Two coupled potential curves

(a) A particle on the line with two internal states has H = −d²/dx² + [[V₁, C], [C, V₂]] (ħ²/2m = 1), with V₁ = x² + x, V₂ = x² − 2x + 2 and C = 5. Enclose its lowest energy E₀.
(b) As in (a), with V₁ = x² + 4x.

Bounds are rounded outwards (lower ones down, upper ones up). Gaps and percentages come from the rounded numbers as printed.

(a) Each channel obeys −d²/dx² ≥ W′ − W² with a W of its own. So with Uᵢ = Vᵢ + Wᵢ′ − Wᵢ², H ≥ E if U₁ > E and (U₁ − E)(U₂ − E) ≥ C² everywhere.

The uncoupled oscillators' W₁ = x + 1/2 and W₂ = x − 1 give the constants 3/4 and 2, so E₀ ≥ 11/8 − √((5/8)² + 25) = 11/8 − 5√65/8 > −3.6640.

Take W₁ = W₂ = 7x/8 − 1/8, and E = −13/4. Then
  U₁ − E = 15x²/64 + 39x/32 + 263/64 = (15/64)(x + 13/5)² + 101/40
  U₂ − E = 15x²/64 − 57x/32 + 391/64
  (U₁ − E)(U₂ − E) − C² = 225x⁴/4096 − 135x³/1024 + 459x²/2048 + 129x/1024 + 433/4096 = (225/4096)(x² − 6x/5 − 1/3)² + (93/512)(x + 7/31)² + 717/7936
so E₀ ≥ −13/4 = −3.25.

Upper bound. Put exp(−a(x − bᵢ)²/2) in channel i, with overlap exp(−a(b₁ − b₂)²/4). For a = 7/8, b₁ = 1/40 and b₂ = 5/16, the channels' energies are 7/16 + 4/7 + 41/1600 = 11587/11200 and 7/16 + 4/7 + 377/256 = 4447/1792, and their coupling is 5e^(−3703/204800). So E₀ ≤ 157523/89600 − √((9261/12800)² + 25e^(−3703/102400)) < −3.2053.

So −3.2500 ≤ E₀ ≤ −3.2053, a gap of 4.9% of the height above the lower adiabatic curve's minimum (0.906). Numerically (uncertified) E₀ ≈ −3.20684. On the same scale the lower bounds −3.6640 and −3.2500 miss it by 50% and 4.8%, and the upper by 0.17%.

(b) The uncoupled oscillators' W₁ = x + 2 and W₂ = x − 1 give the constants −3 and 2, so E₀ ≥ −1/2 − √((5/2)² + 25) = −1/2 − 5√5/2 > −6.091.

Take W₁ = W₂ = 2x/3 + 1, and E = −41/8. Then
  U₁ − E = 5x²/9 + 8x/3 + 115/24 = (5/9)(x + 12/5)² + 191/120
  U₂ − E = 5x²/9 − 10x/3 + 163/24
  (U₁ − E)(U₂ − E) − C² = 25x⁴/81 − 10x³/27 − 265x²/108 + 77x/36 + 4345/576 = (25/81)(x² − 3x/5 − 35/8)² + (11/81)(x + 21/11)² + 2033/1782
so E₀ ≥ −41/8 = −5.125.

For a = 1, b₁ = −5/3 and b₂ = −4/3, the channels' energies are 1/2 + 1/2 − 35/9 = −26/9 and 1/2 + 1/2 + 58/9 = 67/9, and their coupling is 5e^(−1/36). So E₀ ≤ 41/18 − √((31/6)² + 25e^(−1/18)) < −4.817.

So −5.125 ≤ E₀ ≤ −4.817, a gap of 35% of the height above the lower adiabatic curve's minimum (0.868). Numerically (uncertified) E₀ ≈ −4.8317. On the same scale the lower bounds −6.091 and −5.125 miss it by 145% and 34%, and the upper by 1.7%.